Gap between bands 1 and 2 of a Dirac cone in a hexagonal superlattice with plane group p3m1

In the infinite plane, H = σ·p + U + mσz with p = −i∇ and

U = 0.2 C₁ + 0.2 C₂ − 0.1 C₃
m = 0.2
C₁ = cos x + cos y + cos(x − y)
C₂ = sin x − sin y − sin(x − y)
C₃ = cos(2x − y) + cos(x − 2y) + cos(x + y)

The coordinates are the phases of the reciprocal basis vectors b₁ and b₂, the second anticlockwise of the first, and energies are in units of ħ|b₁| times the cone's velocity. Reciprocal vectors G = (h, j) have integer entries, and |G|² = h² + hj + j². Number the bands in order as …, −1, 1, …, continuing from the bare cones. Bound Δ = min E₂(k) − max E₁(k).

Bounds, including those on ‖W‖ and |k| below, are rounded outwards (lower ones down, upper ones up). Percentages and bounds on Δ come from the printed numbers.

Subdivision bounds the two entries of W = U + mσz: −0.92 ≤ 0.2 + 0.2 C₁ + 0.2 C₂ − 0.1 C₃ ≤ 0.61 and −1.32 ≤ −0.2 + 0.2 C₁ + 0.2 C₂ − 0.1 C₃ ≤ 0.21. So ‖W‖ ≤ 1.32.

H has no lowest level, so a truncated matrix A gives no bound by itself. In the window |E| < 0.84, and for |k| ≤ 0.578, an omitted wave keeps a margin d = |G| − 0.578 − 1.32 − 0.84. If every d is positive, the omitted block of H − E has an inverse between ±1/d, even while W is being switched on. So by the Schur complement, with N states kept, bands 1 and 2 lie between levels N/2 + 1 and N/2 + 2 of A − R and the same levels of A + R, where R = Σ W|p⟩⟨p|W/d over the omitted states. A bound counts only if it falls inside the window. Where a coarse search puts the edges:

states | least d | E₁ at K, in A | certified | E₂ at K, in A | certified
14 | (√3 − 0.578) − 2.16 ≈ −1.01 | 0.4520 | no bound | 0.5679 | no bound
38 | (√7 − 0.578) − 2.16 ≈ −0.09 | 0.3818 | no bound | 0.4955 | no bound
86 | (√13 − 0.578) − 2.16 ≈ 0.87 | 0.3687 | [0.3669, 0.3702] | 0.4827 | [0.4809, 0.4842]
170 | (√25 − 0.578) − 2.16 ≈ 2.26 | 0.36816 | [0.36815, 0.36817] | 0.48208 | [0.48207, 0.48209]

In A, E₁ is too high with 14, 38 or 86 states, and E₂ is too high with 14, 38 or 86 states. The lattice's symmetries, with the spin turned to match and time reversed for each reflection, leave 1/6 of the zone, a triangle with corners Γ = (0, 0), K′ = (2/3, −1/3) and K = (1/3, 1/3).

k | bare cones | E₁ | E₂
Γ | 0, 1.00 | [0.117, 0.118] | [0.724, 0.725]
(1/2, 0) | 0.50, 0.50 | [0.339, 0.340] | [0.487, 0.488]
K | 0.58, 0.58 | [0.368, 0.369] | [0.482, 0.483]
K′ | 0.58, 0.58 | [0.342, 0.343] | [0.526, 0.527]

A is affine in k. On a triangle, the top Ritz value of A + R in the centre's states up to band 1 is convex, and so greatest at a corner. Six triangles give E₁ ≤ 0.416:

corners | top Ritz value there
Γ, (1/3, −1/6), (1/6, 1/6) | 0.122, 0.252, 0.254
(1/6, 1/6), (1/3, −1/6), (1/3, 1/12) | 0.251, 0.250, 0.309
(1/6, 1/6), (1/3, 1/12), K | 0.261, 0.307, 0.416
(1/3, −1/6), (1/2, 0), (1/3, 1/12) | 0.255, 0.370, 0.307
(1/3, −1/6), K′, (1/2, 0) | 0.277, 0.377, 0.359
(1/3, 1/12), (1/2, 0), K | 0.321, 0.352, 0.397

For E₂, add to A − R a large multiple of the projector on the centre's states up to band 1. By its rank, the least eigenvalue is still at most the level that bounds E₂. That is concave, and so least at a corner. Six triangles give E₂ ≥ 0.443:

corners | least eigenvalue there
Γ, (1/3, −1/6), (1/6, 1/6) | 0.716, 0.568, 0.561
(1/6, 1/6), (1/3, −1/6), (1/3, 1/12) | 0.564, 0.567, 0.515
(1/6, 1/6), (1/3, 1/12), K | 0.558, 0.515, 0.443
(1/3, −1/6), (1/2, 0), (1/3, 1/12) | 0.564, 0.458, 0.515
(1/3, −1/6), K′, (1/2, 0) | 0.546, 0.497, 0.460
(1/3, 1/12), (1/2, 0), K | 0.504, 0.469, 0.457

Conversely, E₁ ≥ 0.36815 at K and E₂ ≤ 0.48209 there too, so Δ ≤ 0.11394. The slack is the distance to that, as a share of its size. Now bisect the worst cell repeatedly, each half keeping its parent's bound if that is better.

triangles | max E₁ ≤ | min E₂ ≥ | Δ ≥ | slack | time
6 + 6 | 0.416 | 0.443 | 0.027 | 76% | 0.7 s
24 + 24 | 0.3684 | 0.4760 | 0.1076 | 5.6% | 2.9 s
24 + 100 | 0.36838 | 0.48207 | 0.11369 | 0.22% | 8.0 s

So 0.11369 ≤ Δ ≤ 0.11394. Discarding the cells whose bounds rule them out puts the maximum within 0.019 of K and the minimum within 0.073 of K, up to symmetry.